Contact forces on a line: energy bounds for AAAAABB with masses 3 : 1

Particles on a continuous line, at zero total momentum, have H = Σpᵢ²/2mᵢ − Σgᵢⱼ δ(xᵢ − xⱼ), with ħ = 1, masses m_A = 3 and m_B = 1, and couplings g_AA = 1, g_AB = 1 and g_BB = 0. Like particles are bosons. Bound the bottom E of the spectrum of AAAAABB, and test its stability.

Bounds given as decimals are rounded outwards (lower ones down, upper ones up), and decimal values of ε down. Percentages come from the printed numbers.

Pairs. If the kinetic energy is shared out as Σaᵢⱼpᵢⱼ², with pᵢⱼ conjugate to xᵢ − xⱼ, each attractive pair contributes at least −g²/4a. With μ the reduced mass, the naive a = 1/(12μ) drops the pairs' overall motion, and Hall and Post's a = (mᵢ + mⱼ)/(2μΣm) does not. Their optimized version also mixes spectators' momenta into each pᵢⱼ (particles are numbered alphabetically). Percentages are gaps to the best upper bound, relative to its size.
The attractive pairs AA and AB get a = (1/18, 1/9) and E ≥ 10 × (−9/2) + 10 × (−9/4) = −135/2 (138%), or a = (2/17, 8/51) and E ≥ 10 × (−17/8) + 10 × (−51/32) = −595/16 (31%). With p₁₂ = (p₁ − p₂)/2 and p₁₆ = (p₁ − p₆)/2 + (31/123)(p₂ + p₃ + p₄ + p₅) + (34/123)p₇, the shares can be a = (0.11702, 0.16577), rounded down, and E ≥ −36.45 (29%).

Orderings. Cut space into the orderings of the particles, and split each contact's g into shares y and y′ for the two orderings that meet there. In one ordering, give the particles numbers u that step up by y from left to right. Completing the squares |∂ᵢΨ + 2mᵢuᵢΨ|², with Σmu shifted to 0, absorbs those shares and leaves the energy ε = −2[Σmu² − (Σmu)²/Σm], so E ≥ min ε. One choice is y = g/2. Another is Barta's, 2mᵢuᵢ = −∂ᵢ ln ψ for ψ = exp(−Σκᵢⱼ|xᵢ − xⱼ|) with κ = μg, and then ε is ψ's local energy. Mirror images are counted together.
Here κ = 3/2 (AA), 3/4 (AB) and 0 (BB).
ordering | ε for y = g/2 | 2mu from ψ | its ε
AAAAABB | −390/17 | −15/2, −9/2, −3/2, 3/2, 9/2, 15/4, 15/4 | −495/16
AAAABAB | −512/17 | −15/2, −9/2, −3/2, 3/2, 9/4, 6, 15/4 | −465/16
AAAABBA | −426/17 | −15/2, −9/2, −3/2, 3/2, 9/4, 9/4, 15/2 | −447/16
AAABAAB | −543/17 | −15/2, −9/2, −3/2, 3/4, 3, 6, 15/4 | −447/16
AAABABA | −638/17 | −15/2, −9/2, −3/2, 3/4, 3, 9/4, 15/2 | −429/16
AAABBAA | −444/17 | −15/2, −9/2, −3/2, 3/4, 3/4, 9/2, 15/2 | −423/16
AABAAAB | −536/17 | −15/2, −9/2, −3/4, 0, 3, 6, 15/4 | −441/16
AABAABA | −627/17 | −15/2, −9/2, −3/4, 0, 3, 9/4, 15/2 | −423/16
AABABAA | −40 | −15/2, −9/2, −3/4, 0, 3/4, 9/2, 15/2 | −417/16
ABAAAAB | −491/17 | −15/2, −9/4, −3, 0, 3, 6, 15/4 | −447/16
ABAAABA | −34 | −15/2, −9/4, −3, 0, 3, 9/4, 15/2 | −429/16
BAAAAAB | −24 | −15/4, −6, −3, 0, 3, 6, 15/4 | −465/16
Halving is limited by AABABAA, where u = (0, 1/2, 1, 3/2, 2, 5/2, 3) and E ≥ −2[233/4 − (51/2)²/17] = −40 (41%). Barta's choice is limited by AAAAABB, and gives E ≥ −495/16 (9.1%).

Best shares. Maximizing min ε, with y + y′ ≥ g at each contact, is a convex problem, whose solution is rounded here. The last column compares its multipliers with the orderings' probabilities in the best one-term trial state shown below, each rounded so that they add up to 1.
ordering | y | ε | probability
AAAAABB | 0.5, 0.5, 0.5, 0.5, 0.946, 0 | −28.37 | 0.165 / 0.144
AAAABAB | 0.5, 0.5, 0.5, 0.745, 0.054, 0.726 | −28.39 | 0.114 / 0.110
AAAABBA | 0.5, 0.5, 0.5, 0.798, 0, 0.274 | −28.38 | 0.051 / 0.055
AAABAAB | 0.5, 0.5, 0.55, 0.255, 0.5, 0.754 | −28.38 | 0.104 / 0.104
AAABABA | 0.5, 0.5, 0.596, 0.202, 0.548, 0.246 | −28.36 | 0.047 / 0.052
AAABBAA | 0.5, 0.5, 0.627, 0, 0.452, 0.5 | −28.39 | 0.038 / 0.042
AABAAAB | 0.5, 0.359, 0.45, 0.5, 0.5, 0.774 | −28.38 | 0.108 / 0.110
AABAABA | 0.5, 0.399, 0.404, 0.5, 0.576, 0.226 | −28.37 | 0.049 / 0.055
AABABAA | 0.5, 0.424, 0.373, 0.373, 0.424, 0.5 | −28.37 | 0.020 / 0.022
ABAAAAB | 0.172, 0.641, 0.5, 0.5, 0.5, 0.793 | −28.37 | 0.133 / 0.136
ABAAABA | 0.207, 0.601, 0.5, 0.5, 0.601, 0.207 | −28.38 | 0.030 / 0.034
BAAAAAB | 0.828, 0.5, 0.5, 0.5, 0.5, 0.828 | −28.37 | 0.141 / 0.136
So E ≥ −28.39, and with six decimals in y, E ≥ −28.371 (0.078%, 0.1 s).

Upper bounds. The state exp(−Σ c × gap between neighbours) is continuous if each rate c depends only on the two groups that the gap separates, and an ordering then has weight Π1/c, as does its mirror image.
Barta's ψ has c = 15/2 (A|AAAABB), 15/4 (B|AAAAAB), 12 (AA|AAABB), 39/4 (AB|AAAAB), 15/2 (BB|AAAAA), 27/2 (AAA|AABB), 51/4 (AAB|AAAB) and 12 (ABB|AAAA), and the weighted mean of its ε gives E ≤ −28.31. A sum of six such terms gives −28.349 (0.4 s).

Result. The same method bounds the fragments, whose energies are the break-up thresholds. For the whole cluster, −28.371 ≤ E ≤ −28.349. The thresholds obey E(AAAAAB) ≥ −21.592, E(AAAABB) ≥ −16.302, E(AAAAA) + E(BB) ≥ −15.000 and E(AAAAB) + E(AB) ≥ −12.207, and the rest are no lower than the last, so AAAAABB is stable by at least 6.7.